Raising a lower bound a few operators at a time: 5 electrons in 4 orbitals of H₃C···Cl···CN with Cl 2.01 Å from C2 and 2.47 Å from C6

The reacting complex H₃C···Cl···CN, with Cl 2.01 Å from C2 and 2.47 Å from C6, in a straight line. We keep 5 electrons in 4 atom-centred combinations of ROHF/6-31G orbitals of the doublet, and freeze the other 34. They are 1 = p(Cl→C2), 2 = sp(C2→Cl), 3 = px(Cl), 4 = sp(C6).

Let a_p and b_p remove an up and a down electron from orbital p, and E_pq = a_p†a_q + b_p†b_q. Then H = Σ h_pq E_pq + ½ Σ (pq|rs) (E_pq E_rs − δ_qr E_ps) is defined by these rounded integrals, with h_pq = h_qp and (pq|rs) = (qp|rs) = (rs|pq). Any others are set to zero. That can drop small repulsion integrals, apart from their mean field, which we add to h. With that and the rounding, this H is only a model of the active space. Energies are in millihartree.
h11 = −2166, h22 = −1495, h33 = −2038, h44 = −1505, h12 = −219, h14 = 91, h24 = −4
(11|11) = 603, (11|22) = 348, (11|33) = 493, (11|44) = 246, (22|22) = 683, (22|33) = 276, (22|44) = 139, (33|33) = 524, (33|44) = 241, (44|44) = 659
(12|12) = 8, (13|13) = 37, (14|14) = 2, (34|34) = 3
(11|12) = 6, (11|14) = 4, (22|24) = −5, (33|14) = 4, (44|12) = −5, (44|14) = 2, (44|24) = −8
(13|34) = −3

E₀ is the lowest energy of this finite-basis H for 5 electrons with total spin 1/2. ⟨H⟩ is linear in the moments γ_pq = ⟨E_pq⟩ and Γ(pq|rs) = ⟨E_pq E_rs⟩ − δ_qr γ_ps, the spin-free one- and two-electron reduced density matrices (RDMs). As H is real, we can take the state to be real, with γ_pq = γ_qp and Γ(pq|rs) = Γ(rs|pq) = Γ(qp|sr). Minimizing ⟨H⟩ over all values of the moments that meet a chosen set of necessary conditions is a semidefinite program, and gives a lower bound (the variational 2-RDM method, or bootstrap).

Our operators are the excitations E_pq, the triplet excitations M_pq = √6 b_p†a_q, the singlet pairs S_pq = b_q a_p + b_p a_q, the triplet pairs T_pq = √6 a_q a_p, the hole pairs S† and T†, and c_p = √2 a_p and c†. The square roots only clear fractions. Averaging a state over all directions of its spin leaves γ and Γ unchanged, so we always do so, for trial states too. Then γ and Γ determine the averages of our operators' products. Normal ordering gives
⟨E_pq†E_rs⟩ = δ_pr γ_qs + Γ(qp|rs)
⟨M_pq†M_rs⟩ = 3δ_pr γ_qs − Γ(qp|rs) − 2Γ(qs|rp)
⟨S_pq†S_rs⟩ = Γ(pr|qs) + Γ(ps|qr)
⟨T_pq†T_rs⟩ = Γ(pr|qs) − Γ(ps|qr)
For holes, add 2δ_pq w_rs + 2δ_rs w_pq − δ_ps w_rq − δ_rq w_ps to each Γ(pq|rs), where w = δ − γ.

The N-representability conditions that we impose are:
- Sum rules, two for the number of electrons and one for the total spin: R = Σ γ_pp − 5, R_pq = Σ_r Γ(pq|rr) − 4γ_pq and V = Σ Γ(pq|qp) + 4 are zero.
- Box bounds: 0 ≤ γ_pp ≤ 2, 0 ≤ Γ(pp|qq) ≤ 4, and any other γ is within ±1 and Γ within ±2.
- ⟨A†A⟩ ≥ 0 for each single operator A above.
- The square O†O has ⟨O†O⟩ ≥ 0 for every real combination O of the operators in a chosen basis, so that their moment matrix ⟨A†B⟩ is positive semidefinite. It has a block for each type of operator, and the constant 1 counts as type E. Complete blocks give the P (S, T), Q (S†, T†) and G (E, M) conditions.

This H is small enough to diagonalize, so we do that first. To make a trial state, we take the main kets of the exact lowest state, and optimize and round their amplitudes. This trial state, which we don't normalize, gives an upper bound. In its kets, pq creates the singlet pair a_p†b_q† + a_q†b_p†, pp creates a_p†b_p†, and a lone p creates a_p†.
ψ = 100|11 33 4⟩ + 91|12 33 4⟩ + 50|22 33 4⟩ + 21|33 44 1⟩ + 21|33 44 2⟩ + 20|11 33 2⟩ − 12|14 33 2⟩ − 9|22 33 1⟩ − 2|11 22 4⟩
Its energy is U ≈ −6361.098, and its correlation energy, counted from the determinant of its most occupied natural orbitals, is 20. The orbitals hold 1.23, 0.76, 2.00 and 1.01 electrons. By the gap we mean U minus the lower bound, and by a gain or loss a rise or fall of the lower bound. We also solve with complete blocks beforehand, and use that bound and E₀ to judge our progress and decide when to stop.

We start with an empty basis. The bound is then −6917.

At each step we look for single operators or small groups that would rule out the current minimizer, and shortlist them, mainly by cheap estimates that use ψ. We try each candidate by solving again, and keep the one that raises the bound most per operator. Those that we show or work through are picked afterwards: the winner, and a sample that favours large gains and violations. Choices are made before rounding, and ties or very near ties are broken arbitrarily. Gains, losses and computed bounds follow from the rounded gaps, so a very small gain or loss shows as zero. Moments, matrix entries, weights and other diagnostics are each rounded from unrounded values, so they can disagree in the last digits, or show as zero when small. Numbers are computed in floating point unless they are called proved. Proved bounds are rounded outwards, and the windows between them come from the printed numbers, as do percentages. By the minimizer we mean the optimal moments, taken near their analytic centre if they aren't unique.

The dual solution is a certificate: it writes ⟨H⟩ as the bound plus nonnegative terms, such as weighted squares. A term's slack is its value in ψ, so the slacks add up to the gap and show where the bound, or ψ, falls short. In a tight certificate, an operator's square can therefore have a large weight only if the operator nearly annihilates ψ. A certificate's split into squares isn't unique, so squares that we quote in different places can come from different splits.

Step 1. The gap is 556. We try 22 candidates, and show 10.
Terms with most slack, taking at most one from each block: 188(1 + γ14) has 146; 37(2 + Γ(13|13)) has 74; 404(1 − γ12) has 39.
(a) The minimizer has Γ(12|12) = −2 (0.30 in ψ; coefficient 8 in ⟨H⟩, counting every term with this moment), γ11 = 1.5, γ22 = 1, Γ(11|11) = 1 and Γ(22|22) = 0. For O = S11† + S22†,
⟨O†O⟩ = [4 − 4γ11 + 2Γ(11|11)] + [4 − 4γ22 + 2Γ(22|22)] + 4Γ(12|12) = 0.00 + 0.00 − 8.00 = −8.00, against 2.8 in ψ.
Adding S11† and S22† would constrain Γ(12|12), whose box-bound term has slack 18. They gain 16.
(b) The minimizer has Γ(13|13) = −2 (−0.01 in ψ; coefficient 37 in ⟨H⟩), γ33 = 1.5, Γ(11|33) = 2 and Γ(13|31) = −1. For O = M13 − M31,
⟨O†O⟩ = [3γ33 − 2Γ(11|33) − Γ(13|31)] + [3γ11 − 2Γ(11|33) − Γ(13|31)] + 6Γ(13|13) = 1.50 + 1.50 − 12.00 = −9.00, against 2.3 in ψ.
Adding M13 and M31 would constrain Γ(13|13), whose box-bound term has slack 74. They gain 56.
(c) The minimizer has Γ(33|33) = 1. For O = S11† + S33†,
⟨O†O⟩ = [4 − 4γ11 + 2Γ(11|11)] + [4 − 4γ33 + 2Γ(33|33)] + 4Γ(13|13) = 0.00 + 0.00 − 8.00 = −8.00, against 0.33 in ψ.
Adding S11† and S33† would constrain Γ(13|13), whose box-bound term has slack 74. They gain 74.
Gains from other candidates: E13 and E31 → 56; E21 and E44 → 22; M11 and M12 → 30; M12, M22 and M42 → 39; M24 and M44 → 30; S24 and S44 → 32; S11†, S33† and S44† → 84.
We keep S11† and S33†.

Step 2. The gap is 482. We try 22 candidates, and show 8.
(a) The minimizer has Γ(11|12) = −2 (0.60 in ψ; coefficient 12 in ⟨H⟩), γ11 = 1.5, γ12 = 1, γ22 = 1, Γ(11|11) = 1, Γ(11|22) = 1 and Γ(12|21) = −0.5. For O = S11† + S12†,
⟨O†O⟩ = [4 − 4γ11 + 2Γ(11|11)] + [2 − γ11 − γ22 + Γ(11|22) + Γ(12|21)] + 2[2Γ(11|12) − 2γ12] = 0.00 + 0.00 − 12.00 = −12.00, against 0.3 in ψ.
Adding S12† would constrain γ12 and Γ(11|12), whose box-bound terms have slack 39 + 9 = 48. It gains 36.
(b) The minimizer has Γ(22|24) = 2 (−0.01 in ψ; coefficient −10 in ⟨H⟩), Γ(22|22) = 0, Γ(22|44) = 1 and Γ(24|42) = 1. For O = M42 + 0.8 M22,
⟨O†O⟩ = [3γ22 − 2Γ(22|44) − Γ(24|42)] + 0.64[3γ22 − 3Γ(22|22)] − 4.8Γ(22|24) = 0.00 + 1.92 − 9.60 = −7.68, against 2.5 in ψ.
Adding M22 and M42 would constrain Γ(22|24), whose box-bound term has slack 20. They gain 19.
Gains from other candidates: E12, E21 and E22 → 38; E21 and E44 → 22; M24 and M44 → 30; S24 and S44 → 32; S44† → 10; c1† and c2† → 16.
We keep S12†, which puts a singlet pair into p(Cl→C2) and sp(C2→Cl). The operator S12† + 1.3 S11† puts an electron into the bonding combination of sp(C2→Cl) and p(Cl→C2), φ2 + 1.3φ1 (where φ_p is orbital p), which already holds 1.93 electrons. So its square averages to only 0.17 in ψ, against 1.2 for S12† alone. The new certificate has S12† in the square of S12† + 0.82 S11†, with weight 3.7, and its cross terms with S12† supply all of the coefficient 12 of Γ(11|12) in ⟨H⟩.

Step 3. The gap is 446. We try 22 candidates, and show 4.
The off-diagonal moments that lower the minimizer's energy most, relative to ψ, are γ14 = −1 (−0.22 in ψ; coefficient 182 in ⟨H⟩), γ12 = 1 (0.90 in ψ; coefficient −438 in ⟨H⟩) and Γ(24|44) = 2 (−0.08 in ψ; coefficient −16 in ⟨H⟩).
Gains from some candidates: S11, S14 and S44 → 22; S24 and S44 → 32; S14† → 20; S44† → 10.
A larger group can help where its members can't. So when progress is slow, we may also add many of a block's operators at once, and repeatedly drop those that the certificate needs least. Of the groups along the way that are small enough for one step (never over 14) and keep over 15% of the gain that the pruning starts with, we take the one that gains most per operator. Blocks that are hardly violated or lack fewer than four operators are left out. A dash means that the operators added gain too little to be worth pruning, or that pruning left no such group.
block | lowest eigenvalue if complete | missing operators | gain from all | group left by pruning | its gain | per operator
E | −7.3 | 17 | 412 | 1, E12, E14, E21, E22, E41, E42, E44 | 329 | 41
M | −11 | 16 | 378 | M11, M12, M14, M21, M22, M24, M41, M42, M44 | 306 | 34
S | −10 | 10 | 141 | S11, S12, S14, S22, S24, S44 | 125 | 21
S† | −7.5 | 7 | 81 | S22†, S24†, S44† | 55 | 18
T | −2.0 | 6 | 11 | – | – | –
T† | −6.1 | 6 | 23 | – | – | –
c | −0.85 | 4 | 24 | – | – | –
c† | −0.35 | 4 | 16 | – | – | –
We keep the constant, E12, E14, E21, E22, E41, E42 and E44.

If a square averages to −v at the minimizer, forcing it up to zero should raise the bound by about kv²/2, where k is its stiffness. A new operator often gains more than that, since it allows other squares too. One extra solve gives the stiffness of every square: 1/k = gᵀ(∇²Φ)⁻¹g, where g is the gradient of that average with respect to the independent moments, and Φ = −μ Σ log det is the interior-point solver's barrier, summed over the blocks and scalar inequalities, at the central path's point with μ = gap/200. These estimates can be a poor guide, so we leave them out at steps where box bounds account for much of the gap, and out of a step's table, or its set of worked examples, if that has an estimate far above the gap.

Step 4. The gap is 116.5. We try 22 candidates, and show 9.
(a) The minimizer has Γ(14|42) = −1.06 (−0.48 in ψ; coefficient 0 in ⟨H⟩), Γ(24|42) = −0.81 (−0.48 in ψ; coefficient 0 in ⟨H⟩), γ11 = 1.19, γ14 = −0.59, γ44 = 1.15, Γ(12|14) = −0.49, Γ(12|21) = 0.70, Γ(12|24) = 0.09 and Γ(14|41) = −0.14. For O = E24 + 0.8 E14 + 0.3 E21,
⟨O†O⟩ = [γ44 + Γ(24|42)] + 0.64[γ44 + Γ(14|41)] + 0.09[γ11 + Γ(12|21)] + 1.6Γ(14|42) + 0.6[γ14 + Γ(12|24)] + 0.48Γ(12|14) = 0.34 + 0.65 + 0.17 − 1.70 − 0.30 − 0.24 = −1.08, against 0.12 in ψ.
Adding E24 would give the enlarged matrix the lowest eigenvalue −0.80, whose eigenvector's square has stiffness 280, which suggests a gain of 90. It gains 38.4.
(b) The minimizer has Γ(13|43) = 2 (0.00 in ψ; coefficient −6 in ⟨H⟩), Γ(11|44) = 1.40 and Γ(33|33) = 1.66. For O = S14 − 0.8 S33,
⟨O†O⟩ = [Γ(11|44) + Γ(14|41)] + 1.28Γ(33|33) − 3.2Γ(13|43) = 1.26 + 2.12 − 6.40 = −3.02, against 3.3 in ψ.
Adding S14 and S33 would give eigenvalue −1.8 and stiffness 16, so we expect 26. They gain 5.8.
Gains from other candidates: E11 → 18.5; E13 and E34 → 10.0; M13, M34 and M43 → 14.7; M31, M34 and M43 → 14.9; S14† → 11.9; S24† → 25.4; S44† → 20.8.
We keep E24, which moves an electron from sp(C6) to sp(C2→Cl). The operator E24 + 1.3 E14 puts an electron into the bonding combination of sp(C2→Cl) and p(Cl→C2), φ2 + 1.3φ1, which already holds 1.93 electrons. So its square averages to only 0.15 in ψ, against 0.53 for E24 alone. The new certificate has E24 in the square of E24 + 0.85 E14 + 0.47 E21 − 0.3 E22 + …, with weight 29, and its cross terms with E24 supply 27 of the coefficient 182 of γ14 in ⟨H⟩.

Step 5. The gap is 78.1. We try 22 candidates, and show 12.
(a) The minimizer has Γ(11|14) = −0.52 (−0.13 in ψ; coefficient 8 in ⟨H⟩) and Γ(11|12) = 0.87 (0.60 in ψ; coefficient 12 in ⟨H⟩). For A = E11, B = E12 and C = E14,
⟨A†A⟩ = γ11 + Γ(11|11) = 1.58
⟨A†B⟩ = γ12 + Γ(11|12) = 1.79, ⟨B†B⟩ = γ22 + Γ(12|21) = 1.51
⟨A†C⟩ = γ14 + Γ(11|14) = −0.93, ⟨B†C⟩ = γ24 + Γ(12|41) = −0.31, ⟨C†C⟩ = γ44 + Γ(14|41) = 0.78
So O = A − 0.8B + 0.6C has ⟨O†O⟩ = −0.86, against 0.24 in ψ.
Adding E11 gains 15.3.
(b) The minimizer has Γ(34|34) = −2 (0.00 in ψ; coefficient 3 in ⟨H⟩), γ33 = 1.86, γ44 = 1.11, Γ(33|44) = 1.92 and Γ(34|43) = −0.96. For O = M34 − 0.8 M43,
⟨O†O⟩ = [3γ44 − 2Γ(33|44) − Γ(34|43)] + 0.64[3γ33 − 2Γ(33|44) − Γ(34|43)] + 4.8Γ(34|34) = 0.45 + 1.73 − 9.60 = −7.42, against 1.9 in ψ.
Adding M34 and M43 gains 4.9.
(c) The minimizer has Γ(13|43) = 2 (0.00 in ψ; coefficient −6 in ⟨H⟩). For A = S33† and B = S14†,
⟨A†A⟩ = 4 − 4γ33 + 2Γ(33|33) = 0.00
⟨A†B⟩ = 2Γ(13|43) = 4, ⟨B†B⟩ = 2 − γ11 − γ44 + Γ(11|44) + Γ(14|41) = 0.74
So O = A − 0.9B has ⟨O†O⟩ = −6.6, against 0.39 in ψ.
Adding S14† gains 11.9.
Gains from other candidates: E13 and E34 → 10.1; E31, E34 and E43 → 26.1; E33 → 15.3; M13 and M34 → 10.0; M14 and M33 → 4.1; M31 and M43 → 10.2; S14 and S33 → 6.3; S33 and S44 → 4.1; S44† → 7.5.
We keep E11, which counts the electrons in p(Cl→C2). The operator E11 − 1.3 E12 takes an electron from the antibonding combination of p(Cl→C2) and sp(C2→Cl), φ1 − 1.3φ2, which holds only 0.06 electrons. So its square averages to only 0.18 in ψ, against 1.9 for E11 alone. The new certificate has E11 in the square of E22 + 0.72 E44 − 0.57 E11 + 0.4 E12 − 0.9 + …, with weight 112.

Step 6. The gap is 62.8. We try 22 candidates, and show 11.
Terms with most slack: the square of E22 − 0.45 E21 − 0.37 E11 + 0.19 E12 + … with weight 173 has 15; 6.0(2 − Γ(13|43)) has 12; 6.0(2 − Γ(13|34)) has 11.
(a) The minimizer has Γ(34|34) = −2 (0.00 in ψ; coefficient 3 in ⟨H⟩), γ33 = 1.89, γ44 = 1.07 and Γ(34|43) = −1.05. For O = E34 + 0.8 E43,
⟨O†O⟩ = [γ44 + Γ(34|43)] + 0.64[γ33 + Γ(34|43)] + 1.6Γ(34|34) = 0.02 + 0.54 − 3.20 = −2.64, against 0.63 in ψ.
Adding E34 and E43 would constrain Γ(34|34), whose box-bound term has slack 6. They gain 5.6, though neither helps alone.
(b) The minimizer has Γ(13|34) = 2 (0.22 in ψ; coefficient −6 in ⟨H⟩), γ11 = 1.24, γ14 = −0.33, Γ(11|33) = 2.29, Γ(13|31) = −1.16, Γ(14|33) = −0.62 and Γ(33|44) = 2.01. For O = M31 + M34,
⟨O†O⟩ = [3γ11 − 2Γ(11|33) − Γ(13|31)] + [3γ44 − 2Γ(33|44) − Γ(34|43)] + 2[3γ14 − Γ(13|34) − 2Γ(14|33)] = 0.30 + 0.24 − 3.50 = −2.96, against less than 0.01 in ψ.
Adding M31 and M34 would constrain Γ(13|34), whose box-bound term has slack 11. They gain 8.7.
(c) The minimizer has Γ(13|43) = 2 (0.00 in ψ; coefficient −6 in ⟨H⟩), Γ(11|44) = 1.30, Γ(14|41) = −0.43 and Γ(33|33) = 1.78. For O = S33† − 0.9 S14†,
⟨O†O⟩ = [4 − 4γ33 + 2Γ(33|33)] + 0.81[2 − γ11 − γ44 + Γ(11|44) + Γ(14|41)] − 3.6Γ(13|43) = 0.00 + 0.45 − 7.20 = −6.75, against 0.39 in ψ.
Adding S14† would constrain Γ(13|43), whose box-bound term has slack 12. It gains 12.5.
Gains from other candidates: E13 and E34 → 11.2; E13, E34 and E43 → 24.9; E31 and E34 → 9.7; E31, E34 and E43 → 26.2; M13 and M34 → 10.5; M13, M34 and M43 → 16.1; S44† → 7.8; T13† and T34† → 9.2.
We keep S14†, which puts a singlet pair into p(Cl→C2) and sp(C6). The new certificate has S14† in the square of S11† + 0.39 S33† + 0.34 S12† − 0.21 S14†, with weight 18, and its cross terms with S14† supply all of the coefficient −6 of Γ(13|43) in ⟨H⟩.

Step 7. The gap is 50.3. We try 22 candidates, and show 12.
Slack in each block or other part of the certificate, leaving out any that rounds to zero: box bounds 17, single operators 5, E 28.
(a) The minimizer has Γ(13|34) = 2 (0.22 in ψ; coefficient −6 in ⟨H⟩), Γ(11|33) = 2.28, Γ(13|31) = −1.15, Γ(14|33) = −0.63, Γ(33|44) = 2.00 and Γ(34|43) = −1.05. For O = S34 − 0.9 S13,
⟨O†O⟩ = [Γ(33|44) + Γ(34|43)] + 0.81[Γ(11|33) + Γ(13|31)] − 1.8[Γ(13|34) + Γ(14|33)] = 0.95 + 0.92 − 2.47 = −0.60, against 2.4 in ψ.
Adding S13 and S34 gains 1.9.
(b) The minimizer has Γ(34|34) = −2 (0.00 in ψ; coefficient 3 in ⟨H⟩), γ33 = 1.88, γ44 = 1.07, Γ(33|33) = 1.76 and Γ(44|44) = 0.15. For O = S33† + S44†,
⟨O†O⟩ = [4 − 4γ33 + 2Γ(33|33)] + [4 − 4γ44 + 2Γ(44|44)] + 4Γ(34|34) = 0.00 + 0.02 − 8.00 = −7.98, against 0.06 in ψ.
Adding S44† gains 12.8.
(c) The minimizer has Γ(13|34) = 2 (0.22 in ψ; coefficient −6 in ⟨H⟩). For A = T13† and B = T34†,
⟨A†A⟩ = 6 − 3γ11 − 3γ33 + Γ(11|33) − Γ(13|31) = 0.04
⟨A†B⟩ = 3γ14 + Γ(13|34) − Γ(14|33) = 1.62, ⟨B†B⟩ = 6 − 3γ33 − 3γ44 + Γ(33|44) − Γ(34|43) = 0.19
So O = A − B has ⟨O†O⟩ = −3.0, against less than 0.01 in ψ.
Adding T13† and T34† gains 9.0.
Gains from other candidates: E13, E34 and E43 → 13.3; E31 and E34 → 9.6; E34 and E43 → 5.5; M11 and M12 → 5.0; M12, M14 and M33 → 8.2; M14 and M33 → 8.2; M31 and M34 → 8.5; M33 and M41 → 7.8; M34 and M43 → 5.1.
We keep S44†, which puts a singlet pair into sp(C6). To see why S44† and S14† go together, note that S44†|11 33 2⟩ = 2 S14†|12 33 4⟩. These kets have amplitudes 20 and 91 in ψ, so they cancel in S44† − 0.44 S14†. Its square averages to 0.0044 in ψ, against 0.058 for S44† alone. The new certificate has S44† in the square of S44† − 0.35 S14† + 0.09 S11† + …, with weight 59, and its cross terms with S44† supply 83 of the coefficient 182 of γ14 in ⟨H⟩.

Step 8. The gap is 37.5. We try 22 candidates, and show 11.
Terms with most slack: the square of E22 − 0.47 E21 − 0.19 E11 − 0.28 + … with weight 178 has 12; 6.0(2 − Γ(13|34)) has 11.
(a) The minimizer has Γ(12|12) = −0.02 (0.30 in ψ; coefficient 8 in ⟨H⟩). For A = S11†, B = S12† and C = S22†,
⟨A†A⟩ = 4 − 4γ11 + 2Γ(11|11) = 0.23
⟨A†B⟩ = −2γ12 + 2Γ(11|12) = −0.54, ⟨B†B⟩ = 2 − γ11 − γ22 + Γ(11|22) + Γ(12|21) = 1.39
⟨A†C⟩ = 2Γ(12|12) = −0.03, ⟨B†C⟩ = −2γ12 + 2Γ(12|22) = −1.14, ⟨C†C⟩ = 4 − 4γ22 + 2Γ(22|22) = 1.00
So O = A + 0.9B + 0.8C has ⟨O†O⟩ = −0.67, against 0.24 in ψ.
Adding S22† gains 6.5.
(b) The minimizer has Γ(13|34) = 2 (0.22 in ψ; coefficient −6 in ⟨H⟩), γ11 = 1.25, γ33 = 1.93, γ44 = 1.04, Γ(11|44) = 1.26, Γ(14|14) = 0.02, Γ(14|33) = −0.53, Γ(14|41) = −0.44 and Γ(33|33) = 1.85. For O = M33 + 0.7 M14 + 0.6 M41,
⟨O†O⟩ = [3γ33 − 3Γ(33|33)] + 0.49[3γ44 − 2Γ(11|44) − Γ(14|41)] + 0.36[3γ11 − 2Γ(11|44) − Γ(14|41)] − 2.6[2Γ(13|34) + Γ(14|33)] − 2.52Γ(14|14) = 0.24 + 0.51 + 0.60 − 9.02 − 0.05 = −7.72, against 1.1 in ψ.
Adding M14, M33 and M41 gains 9.2.
Gains from other candidates: E13 and E43 → 7.0; E31 and E34 → 10.0; M14 and M33 → 8.9; M31 and M34 → 9.6; S12 and S22 → 11.6; S13† and S34† → 10.5; S24† → 0.4; T12† and T14† → 6.8; T13† and T34† → 9.5.
We keep S22†, which puts a singlet pair into sp(C2→Cl). The operator S22† + 1.3 S12† puts an electron into the bonding combination of sp(C2→Cl) and p(Cl→C2), φ2 + 1.3φ1, which already holds 1.93 electrons. So its square averages to only 0.11 in ψ, against 1.3 for S22† alone. The new certificate has S22† in the square of S12† + 0.82 S11† + 0.79 S22† + 0.21 S44† + …, with weight 19.

Step 9. The gap is 31.0. We try 22 candidates, and show 8.
(a) The minimizer has Γ(13|34) = 2 (0.22 in ψ; coefficient −6 in ⟨H⟩). For A = T13† and B = T34†,
⟨A†A⟩ = 6 − 3γ11 − 3γ33 + Γ(11|33) − Γ(13|31) = 0.03
⟨A†B⟩ = 3γ14 + Γ(13|34) − Γ(14|33) = 1.63, ⟨B†B⟩ = 6 − 3γ33 − 3γ44 + Γ(33|44) − Γ(34|43) = 0.17
So O = A − B has ⟨O†O⟩ = −3.1, against less than 0.01 in ψ.
Adding T13† and T34† gains 9.1.
(b) The minimizer has Γ(13|34) = 2 (0.22 in ψ; coefficient −6 in ⟨H⟩). For A = S13† and B = S34†,
⟨A†A⟩ = 2 − γ11 − γ33 + Γ(11|33) + Γ(13|31) = 0
⟨A†B⟩ = −γ14 + Γ(13|34) + Γ(14|33) = 1.71, ⟨B†B⟩ = 2 − γ33 − γ44 + Γ(33|44) + Γ(34|43) = 0
So O = A − B has ⟨O†O⟩ = −3.4, against less than 0.01 in ψ.
Adding S13† and S34† gains 10.2, though neither helps alone.
(c) The minimizer has Γ(11|22) = 0.74 (0.61 in ψ), Γ(12|22) = 0.34 (0.30 in ψ; coefficient 0 in ⟨H⟩), γ22 = 0.77, Γ(12|21) = 0.59 and Γ(22|22) = 0.11. For O = M12 + 0.5 M22,
⟨O†O⟩ = [3γ22 − 2Γ(11|22) − Γ(12|21)] + 0.25[3γ22 − 3Γ(22|22)] − 3Γ(12|22) = 0.24 + 0.50 − 1.02 = −0.28, against 0.069 in ψ.
Adding M12 and M22 gains 9.9.
Gains from other candidates: E31 and E34 → 9.7; M14 and M33 → 8.4; M14, M33 and M41 → 8.8; M31 and M34 → 8.8; S12 and S22 → 7.9.
We keep S13† and S34†. Since S34† puts an electron into the nearly full px(Cl), it nearly annihilates ψ, and its square averages to only 0.0001 there. The new certificate has S34† in the square of S34† − 0.09 S13†, with weight 35, and its cross terms with S34† supply all of the coefficient −6 of Γ(13|34) in ⟨H⟩.

In tables, O combines the new operators, and perhaps some already in the basis, so that its square has a negative average at the minimizer.

Steps 10 to 13, showing only what we keep:
step | gap | add | O | ⟨O†O⟩ | in ψ | gain
10 | 20.78 | T12†, T24† | T12† + 0.3 T24† | −0.22 | 0.020 | 10.32
11 | 10.46 | S12, S22 | S22 − 0.5 S12 | −0.11 | 0.003 | 6.13
12 | 4.33 | S24† | S14† − 0.9 S11† + 0.9 S24† − 0.5 S12† | −0.074 | 0.031 | 0.86
13 | 3.47 | S11 | S12 − 0.9 S22 − 0.6 S11 | −0.031 | 0.016 | 0.44

With 24 operators added, the bound is −6364.13 and the gap is 3.03. We stop here to keep the program small.

To judge what completing one block would gain, we can add up kv²/2 over the negative eigenvectors that it would have at the last minimizer:
block | lowest eigenvalue | Σ kv²/2 | gain
E | −0.90 | <0.01 | 0.09
M | −2.5 | 1.0 | 1.98
S | −0.83 | 0.02 | 0.19
S† | −0.90 | <0.01 | 0.00
T | −0.0055 | 0.02 | 0.04
T† | −0.90 | 0.03 | 0.12
Completing every block, which gives all of P, Q and G, would leave a gap of 0.459. Adding the T1 and T2 conditions as well, ⟨O†O + OO†⟩ ≥ 0 for every cubic O, would leave 0.027.

To see which of the first 12 choices still matter, we take each out of the final basis in turn:
operators | gain when added | loss if removed now
S11†, S33† | 74 | 94.6
S12† | 36 | 3.58
1, E12, E14, E21, E22, E41, E42, E44 | 329 | 226.9
E24 | 38.4 | 1.72
E11 | 15.3 | 1.61
S14† | 12.5 | 13.04
S44† | 12.8 | 15.10
S22† | 6.5 | 0.82
S13†, S34† | 10.2 | 10.61
T12†, T24† | 10.32 | 6.73
S12, S22 | 6.13 | 6.14
S24† | 0.86 | 0.70

For a proof in whole numbers, we take the conditions that we chose, and leave out operators or split blocks wherever that loses little. We then search for whole numbers near their sum-of-squares certificate for 20⟨H⟩, by lattice reduction and simulated annealing, having found nothing good enough for 4⟨H⟩ or 10⟨H⟩. Each Gram matrix Z below is given by its lower triangle. It is positive semidefinite, since in Gaussian elimination every pivot is positive, and so Σ Z_AB ⟨A†B⟩ ≥ 0.

1: 4529
E22: −1483 2686
E44: −1540 −609 2056
E11: −1607 −545 140 2022
E12: 0 1688 −418 −1249 1492
E42: 1061 −200 −946 49 −116 555
E14: −149 602 −786 338 176 303 551
E41: −621 −174 968 −148 −35 −484 −400 489
E21: −62 −794 198 649 −730 55 −61 11 360
E24: −138 456 −446 138 189 154 364 −219 −74 263
Pivots: 4529, 2200, 969, 2.2, 0.77, 25, 5.9, 0.19, 0.14, 0.04

S22: 1089
S12: −764 539
S11: 220 −157 47
Pivots: 1089, 3.0, 0.21

S44†: 1873
S33†: 15 1788
S11†: 210 185 685
S12†: −42 0 517 594
S24†: 616 0 48 −189 422
S22†: −77 0 185 317 −178 209
S14†: −141 −30 −125 −187 120 −122 154
Pivots: 1873, 1788, 643, 170, 71, 0.04, 0.11

S13†: 3196
S34†: −60 1214
Pivots: 3196, 1213

T12†: 1671
T24†: 379 86
Pivots: 1671, 0.04

Single squares, with |O|² = O†O: 1154|S23†|² + 1302|T13†|²
Sum rules: −14890 R + 3121 R11 + 280 R14 + 2125 R22 + 2241 R33 + 1365 R44 − 577 V
Subtract the averages of all these from 20⟨H⟩. For example, these coefficients of 20⟨H⟩ split as follows:
γ12: −8760 = −5178 (E) − 3576 (S†) − 6 (remainder)
γ14: 3640 = 924 (E) + 1562 (S†) + 2274 (T†) − 1120 (sum rules)
Γ(11|12): 240 = −1200 (E) − 628 (S) + 2068 (S†)
Γ(12|21): 160 = 1852 (E) + 539 (S) + 594 (S†) − 1671 (T†) − 1154 (sum rules)
Γ(12|44): −200 = −440 (E) + 240 (S†)
Γ(13|31): 740 = −1302 (single squares) + 3196 (S†) − 1154 (sum rules)
The remainder is −126713 − 6γ12 − 284γ33, which by the box bounds is at least −127287.
So E₀ ≥ −127287/20. The computed bound was −6364.13, so this shorter proof gives up 0.22.

With the trial state, we have proved −6364.35 ≤ E₀ ≤ −6361.09, a window of 3.26, or 16% of ψ's correlation energy. Our earlier diagonalization gave E₀ ≈ −6361.12, so the lower bound is off by 3.23 and the upper by 0.03.